Temple's bound for an excited level of H₄³⁺ as a piece of the simple cubic lattice

Nuclei 1–4, each of charge 1, are fixed at (0,0,0), (0,0,1), (0,1,1) and (1,1,1), in units of 2.5. An electron in ℝ³, at distances r₁, …, r₄ from them, has H = −½Δ − 1/r₁ − 1/r₂ − 1/r₃ − 1/r₄ in atomic units. We enclose the lowest level E that transforms like y under C₂, about the centroid, from a trial function's mean ⟨H⟩ and variance σ².

Bounds are rounded outwards (lower ones down, upper ones up), and gaps come from the printed numbers. Each basis's ⟨H⟩ and Eckart's numerator are rounded up, and ρ and Eckart's denominator down.

The point group C₂ makes the sites within {1,4} and {2,3} equivalent. The distances, which the sums use unrounded, are
site | to 1 | to 2 | to 3 | to 4 | others' charge/distance, summed
1 | 0 | 2.5 | 3.54 | 4.33 | 0.914
2 | 2.5 | 0 | 2.5 | 3.54 | 1.08

All trial functions below have E's symmetry. If ρ is at most the next level of that symmetry, then ⟨(H−E)(H−ρ)⟩ ≥ 0, so E ≥ ⟨H⟩ − σ²/(ρ − ⟨H⟩) once ⟨H⟩ < ρ. Birman–Schwinger with N Sturmian shells on each of the 4 sites and a bounded tail certifies these floors under the first three such levels:
N | lowest | second | third | time
2 | −2.04 | −1.94 | −1.25 | 20 ms
4 | −1.54 | −1.34 | −0.944 | 30 ms
6 | −1.49 | −1.27 | −0.904 | 90 ms
8 | −1.48 | −1.25 | −0.895 | 0.3 s
12 | −1.464 | −1.238 | −0.8909 | 3.8 s
So take ρ = −1.24.

As a first trial function u, add up
2e^(−0.15rᵢ²) + 9e^(−0.8rᵢ²) + 4e^(−5rᵢ²) for i = 1, and its negative for i = 4;
3e^(−0.15rᵢ²) + 10e^(−0.8rᵢ²) + 4e^(−5rᵢ²) for i = 2, and its negative for i = 3.
With T = −½Δ and V = T − H, normalized u has ⟨T⟩ = 0.767, ⟨V⟩ = 2.182, ‖Tu‖² = 1.608, 2⟨Tu,Vu⟩ = 5.323 and ⟨V²⟩ = 6.072. So ⟨H⟩ is in [−1.416, −1.415] and σ² = ‖Hu‖² − ⟨H⟩² ≈ 1.608 − 5.323 + 6.072 − 2.004, from unrounded integrals, is at most 0.353, which gives E ≥ −1.416 − 0.353/0.175 ≥ −3.44.

Now give each site Gaussians with exponents 0.015×2.5ʲ, j = 0–32 for s, 0–16 for p, 0–7 for d and 2–5 for f, and keep their combinations of that symmetry; the interval integrals take 5.7 s. Temple uses the Ritz vector, and Lehmann's bound is Temple's maximized over the basis, which grows in j or in angular momentum, whichever gives the smaller σ². The split is the percentage of σ² within 0.1 of a site, from 0.1 to 1, and beyond 1 (uncertified).
basis | size | ⟨H⟩ | σ² ≤ | split | Temple | Lehmann | its gap/(−E)
s, j≤4 | 10 | −1.399 | 0.425 | 39/51/10 | −4.08 | −3.80 | 164%
s, j≤7 | 16 | −1.436 | 0.243 | 79/14/7 | −2.68 | −2.51 | 74%
s, j≤11 | 24 | −1.437 | 0.0670 | 62/13/25 | −1.78 | −1.76 | 22%
s, j≤16 | 34 | −1.437 | 0.0297 | 15/29/56 | −1.59 | −1.58 | 9.8%
sp, j≤16 | 136 | −1.4597 | 0.00660 | 62/12/26 | −1.490 | −1.488 | 1.9%
sp, j≤21 | 146 | −1.4597 | 0.00311 | 19/26/55 | −1.474 | −1.471 | 0.77%
spd, j≤21 | 226 | −1.46045 | 0.000528 | 80/6/14 | −1.4629 | −1.4628 | 0.16%
spd, j≤26 | 236 | −1.460454 | 0.000153 | 30/21/49 | −1.46115 | −1.46106 | 0.041%
spdf, j≤26 | 292 | −1.460469 | 5.43×10⁻⁵ | 78/8/14 | −1.46072 | −1.46071 | 0.017%
spdf, j≤32 | 304 | −1.4604693 | 1.54×10⁻⁵ | 20/29/51 | −1.460540 | −1.460528 | 0.0040%
In the last row Temple's bound is 1.54×10⁻⁵/0.220 ≈ 7.0×10⁻⁵ under ⟨H⟩, and beats the Sturmian floor −1.464.

Raising the top exponent from 9.2 to 358 divides σ² by 3.6 and lifts Temple's bound by 0.90, while the unrounded ⟨H⟩ moves by 0.001. A missing cusp costs variance in proportion to (charge × ψ)² at the site. The best ψ has |ψ| = 0.33 at {1,4} and |ψ| = 0.32 at {2,3}, which, counting every site, predicts shares of 52% and 48%; within 0.1 of the sites, the row spd, j≤21 has 51% and 49%.

Leaving out some of the 304 functions moves the two unrounded bounds as follows:
left out | ⟨H⟩ rises by | Lehmann falls by
j>11 | 4.1×10⁻⁶ | 0.16
exponents up to 0.0375 | 8.5×10⁻⁸ | 7.2×10⁻⁷
p | 0.0019 | 0.023
d | 0.00058 | 0.0065
f | 1.5×10⁻⁵ | 0.00036
those on {1,4} | 0.040 | 0.033
those on {2,3} | 0.038 | 0.053

The second level's floor from N = 2, −1.94, is under E itself and can't serve as ρ. With ρ = −1.34 from N = 4, Temple's last gap would be 0.00013 in place of 7.0×10⁻⁵. Lehmann's method with two levels under ρ = −0.891 gives E ≥ −1.460492. Its floor for the second level of this symmetry, with the second Ritz value, puts that level in [−1.233686, −1.233601], which is [0.22678, 0.22690] above E. By Eckart's inequality, at most (⟨H⟩ − E)/(ρ − E) ≤ 2.3×10⁻⁵/0.220 ≤ 0.00011 of the last Ritz vector's squared norm lies outside the true state. Altogether −1.460492 ≤ E ≤ −1.4604693.